The one-dimensional soft-Coulomb model of H₄

Four electrons on a continuous line repel by w(r) = 1/√(r² + 1), in atomic units. Fixed nuclei of charges 1, 1, 1 and 1 at x = −3, −1, 1.5 and 3 attract each with v(x) = −1/√((x + 3)² + 1) − 1/√((x + 1)² + 1) − 1/√((x − 1.5)² + 1) − 1/√((x − 3)² + 1). E is the lowest singlet, and E′ the second singlet. Nuclear repulsion is not included.

Bounds, including those on v and orbital energies, are rounded outwards (lower ones down, upper ones up). Gaps come from the printed numbers.

Cutting the line at ±22 with Neumann conditions can only lower E, and v ≥ −0.185 outside. With one, two, three or four electrons out there, their repulsion dropped and the rest bounded as below, the energy is at least −4.346 − 0.185 = −4.531, −3.405 − 2 × 0.185 = −3.775, −1.937 − 3 × 0.185 = −2.492 or −4 × 0.185 = −0.740. So a lower bound for |x| < 22 holds on the whole line, up to −4.531.

At the nuclei, v(−3) = −1 − 1/√5 − 1/√21.25 − 1/√37 = −1.829, v(−1) = −1/√5 − 1 − 1/√7.25 − 1/√17 = −2.061, v(1.5) = −1/√21.25 − 1/√7.25 − 1 − 1/√3.25 = −2.143 and v(3) = −1/√37 − 1/√17 − 1/√3.25 − 1 = −1.962. Inside the cuts, orbitals 1 to 6 have energies of at least −1.937, −1.731, −1.397, −1.100, −0.795, −0.611. Dropping w gives E ≥ −2 × 1.937 − 2 × 1.731 = −7.336.

A preliminary trial state gives E ≤ −4.87. Bazley's inequality w ≥ P[P(w + c)⁻¹P]⁻¹P − c holds for any projection P and shift c > 0. If P keeps the orbital products with energy under the cutoff −4.87 + 6c, all others stay at or above −4.87, and a finite matrix gives the bound. Projected singly, the pairs in the orbitals (1,1,2,2), even or odd under exchange, would trade means for harmonic means:
pair | number | ⟨w⟩ | 1/⟨1/(w + 0.1)⟩ − 0.1
(1,1) even | 1 | 0.596 | 0.500
(1,2) odd | 3 | 0.481 − 0.152 ≈ 0.329 | 0.296
(1,2) even | 1 | 0.481 + 0.152 ≈ 0.633 | 0.534
(2,2) even | 1 | 0.507 | 0.378
First order is about −7.336 + 0.596 + 3 × 0.329 + 0.633 + 0.507 ≈ −4.613. The cutoff −4.27 keeps 498 singlets and gives −4.885. The best trial state's main configurations in the first eight orbitals have these uncertified weights.
orbitals | energy | in that matrix's lowest state | in the best trial state
(1,1,2,2) | −2 × 1.937 − 2 × 1.731 = −7.336 | 0.6491 | 0.6445
(1,2,2,3) | −1.937 − 2 × 1.731 − 1.397 = −6.796 | 0.1282 | 0.1270
(1,1,2,4) | −2 × 1.937 − 1.731 − 1.100 = −6.705 | 0.1252 | 0.1267
(1,1,2,3) | −2 × 1.937 − 1.731 − 1.397 = −7.002 | 0.0334 | 0.0333
(1,2,2,5) | −1.937 − 2 × 1.731 − 0.795 = −6.194 | 0.0124 | 0.0129
(1,1,3,3) | −2 × 1.937 − 2 × 1.397 = −6.668 | 0.0114 | 0.0120
(1,1,2,6) | −2 × 1.937 − 1.731 − 0.611 = −6.216 | 0.0084 | 0.0087
all others | – | 0.0319 | 0.0349

Rayleigh–Ritz with walls at ±22 gives upper bounds, and gaps are relative to w's effect, 2.46.
c | cutoff | Neumann states | lower | upper | gap | time
0.1 | −4.27 | 498 | −4.8843 | −4.8767 | 0.31% | 0.60 s
0.2 | −3.67 | 1223 | −4.8815 | −4.8774 | 0.17% | 2.0 s
So −4.8815 ≤ E ≤ −4.8774. Removing electrons in turn (the least spin is lowest, by Lieb–Mattis) leaves H₄⁺ in [−4.3450, −4.3439], costing 0.5324 to 0.5376, then H₄²⁺ in [−3.40419, −3.40417], costing 0.93971 to 0.94083, then H₄³⁺ in [−1.93619, −1.93618], costing 1.46798 to 1.46801.

The same method encloses the other state.
state | bound without w (inside the cuts) | main orbitals and weight | lower | upper | minus E
second singlet | −7.002 | (1,1,2,3), 43% | −4.5569 | −4.5521 | [0.3205, 0.3294]

Moving the four nuclei gives:
spacings | nuclear repulsion | that plus E | E′ − E
1, 1.5, 0.5 | 3.2911 | [−2.5743, −2.5657] | [0.2957, 0.3564]
1.5, 2, 1 | 2.5169 | [−2.8253, −2.8184] | [0.3383, 0.3662]
2, 2.5, 1.5 | 1.99717 | [−2.8844, −2.8802] | [0.3205, 0.3294]
2.5, 3, 2 | 1.6420 | [−2.8571, −2.8514] | [0.2604, 0.2771]
3.5, 4, 3 | 1.2019 | [−2.7498, −2.7464] | [0.1021, 0.1110]
So along this path the total has a local minimum between (1.5, 2, 1) and (2.5, 3, 2).